Cluster expansion of a lattice gas on the edge-centred cubic lattice: how to share the energy among clusters

The infinite edge-centred cubic lattice consists of the integer points (x, y, z) with no odd coordinate (type A) or one (type B), with metric R² = x² + y² + z². Each site has an occupation n = 0 or 1, and H = Σ V nᵢnⱼ + Σ W nᵢnⱼnₖ − Σ μ nᵢ, counting each pair once, with couplings labelled by symmetry class. W acts on every image of the right triangle (0,0,0), (1,0,0), (0,1,0) (3 per site).

class | R² | example | pairs per site
1 | 1 | (0,0,0) to (1,0,0), A–B | 3/2
2 | 2 | (1,0,0) to (0,1,0), B–B | 3

Bound the ground-state energy per site, E₀, for (V₁, V₂, W, μ) = (−8, 4, −1, 4), (5, 1, 1, 7) and (3, 2, 1, 5).

With spatial averages θ = ⟨n⟩, P = ⟨nᵢnⱼ⟩ and T = ⟨nᵢnⱼnₖ⟩, the energy per site is E = (3/2)V₁P₁ + 3V₂P₂ + 3WT − (1/4)μθ_A − (3/4)μθ_B. If a cluster's energy ε averages to E over its symmetry images, then E₀ ≥ min ε. Equal shares divide each coefficient by the number of such terms in the cluster. Optimized shares, from a linear program, move weight between terms that are congruent under the lattice's symmetries. Consistent marginals also allow differences of congruent products that are not in H, which average to zero too. Every bound is checked exactly on all states. The clusters need not be nested, and a site's letter also stands for its value.

sites | cluster | terms in θ_A, θ_B, P₁, P₂, T | states up to symmetry
7 | a (0,0,−1), b (0,−1,0), c (−1,0,0), d (0,0,0), e (1,0,0), f (0,1,0), g (0,0,1) | 1, 6, 6, 12, 12 | 20
10 | a (0,0,−1), b (2,0,−1), c (0,−1,0), d (2,−1,0), e (0,0,0), f (2,0,0), g (0,1,0), k (2,1,0), l (0,0,1), m (2,0,1) | 2, 8, 8, 8, 8 | 123
11 | a (0,0,−1), b (2,0,−1), c (0,−1,0), d (2,−1,0), e (0,0,0), f (1,0,0), g (2,0,0), k (0,1,0), l (2,1,0), m (0,0,1), o (2,0,1) | 2, 9, 10, 16, 16 | 246
13 | a (0,0,−1), b (2,0,−1), c (0,−1,0), d (2,−1,0), e (−1,0,0), f (0,0,0), g (1,0,0), k (2,0,0), l (3,0,0), m (0,1,0), o (2,1,0), p (0,0,1), r (2,0,1) | 2, 11, 12, 24, 24 | 932

The 7-site cluster can be checked by hand. The table below lists its states up to symmetry, with their sums of the terms in θ_A, θ_B, P₁, P₂, T, and their energies.
For (−8, 4, −1, 4), equal shares for (θ_A, θ_B, P₁, P₂, T) are (−1, −1/2, −2, 1, −1/4), which gives ε₁ ≥ −8.
For (5, 1, 1, 7), equal shares are (−7/4, −7/8, 5/4, 1/4, 1/4), which gives ε₂ ≥ −5/2.
For (3, 2, 1, 5), equal shares are (−5/4, −5/8, 3/4, 1/2, 1/4), which gives ε₃ ≥ −5/4.

abcdefg | sums of its terms | 4ε₁ | 8ε₂ | 8ε₃
0000000 | 0, 0, 0, 0, 0 | 0 | 0 | 0
0000001 | 0, 1, 0, 0, 0 | −2 | −7 | −5
0000011 | 0, 2, 0, 1, 0 | 0 | −12 | −6
0000111 | 0, 3, 0, 3, 0 | 6 | −15 | −3
0001000 | 1, 0, 0, 0, 0 | −4 | −14 | −10
0001001 | 1, 1, 1, 0, 0 | −14 | −11 | −9
0001011 | 1, 2, 2, 1, 1 | −21 | −4 | −2
0001111 | 1, 3, 3, 3, 3 | −25 | 7 | 11
0010100 | 0, 2, 0, 0, 0 | −4 | −14 | −10
0010101 | 0, 3, 0, 2, 0 | 2 | −17 | −7
0010111 | 0, 4, 0, 5, 0 | 12 | −18 | 0
0011100 | 1, 2, 2, 0, 0 | −24 | −8 | −8
0011101 | 1, 3, 3, 2, 2 | −28 | 3 | 5
0011111 | 1, 4, 4, 5, 5 | −29 | 18 | 24
0110110 | 0, 4, 0, 4, 0 | 8 | −20 | −4
0110111 | 0, 5, 0, 8, 0 | 22 | −19 | 7
0111110 | 1, 4, 4, 4, 4 | −32 | 14 | 18
0111111 | 1, 5, 5, 8, 8 | −30 | 33 | 43
1110111 | 0, 6, 0, 12, 0 | 36 | −18 | 18
1111111 | 1, 6, 6, 12, 12 | −28 | 52 | 68

For (−8, 4, −1, 4), take vacancies only where y ≡ 1 mod 2 (4-site cell, space group P4/mmm). Its moments (θ_A, θ_B, P₁, P₂, T) are (1, 2/3, 2/3, 1/3, 1/3), so E₀ ≤ −8. The table gives a lowest state of each cluster under equal shares, and its lower bounds. Gaps, in brackets, are relative to the ordering energy (a uniformly random configuration’s energy minus this one’s), −19/8 + 8 = 45/8. Consistent marginals gain nothing over optimized shares on these clusters. An entry “same” repeats the bound to its left.

sites | lowest state | equal | optimized
7 | 0111110 | −8 | same
10 | 0011111100 | −17/2 (8.9%) | same
11 | 11111011111 | −263/30 (14%) | −8
13 | 1111010101111 | −90/11 (3.2%) | −8

So E₀ = −8. On 11 sites equal shares pick 11111011111, which, averaged over the cluster's symmetries, gives ⟨aef⟩ = 0 but ⟨ace⟩ = 1, although these are congruent.

For (5, 1, 1, 7), take particles only where x + z ≡ 1 mod 2 (4-site cell, space group P4/mmm). Its moments are (0, 2/3, 0, 1/3, 0), so E₀ ≤ −5/2. Gaps, in brackets, are relative to the ordering energy, −1/2 + 5/2 = 2. Consistent marginals gain nothing over optimized shares on these clusters.

sites | lowest state | equal | optimized
7 | 0110110 | −5/2 | same
10 | 0011001100 | −21/8 (6.3%) | same
11 | 11110001111 | −19/6 (33%) | −5/2
13 | 1111000001111 | −31/11 (16%) | −5/2

So E₀ = −5/2. On 11 sites equal shares pick 11110001111, which gives ⟨f⟩ = 0 but ⟨a⟩ = 1.

For (3, 2, 1, 5), take particles only where x ≡ 1 mod 2 (4-site cell, space group P4/mmm). Its moments are (0, 1/3, 0, 0, 0), so E₀ ≤ −5/4. Gaps, in brackets, are relative to the ordering energy, 1/2 + 5/4 = 7/4. Consistent marginals gain nothing over optimized shares on these clusters.

sites | lowest state | equal | optimized
7 | 0001000 | −5/4 | same
10 | 0011001100 | −15/8 (36%) | same
11 | 00110001100 | −5/3 (24%) | −5/4
13 | 0011000001100 | −15/11 (6.5%) | −5/4

So E₀ = −5/4.

The linear programs for the two largest clusters took 0.1 s on 11 sites and 0.4 s on 13 sites.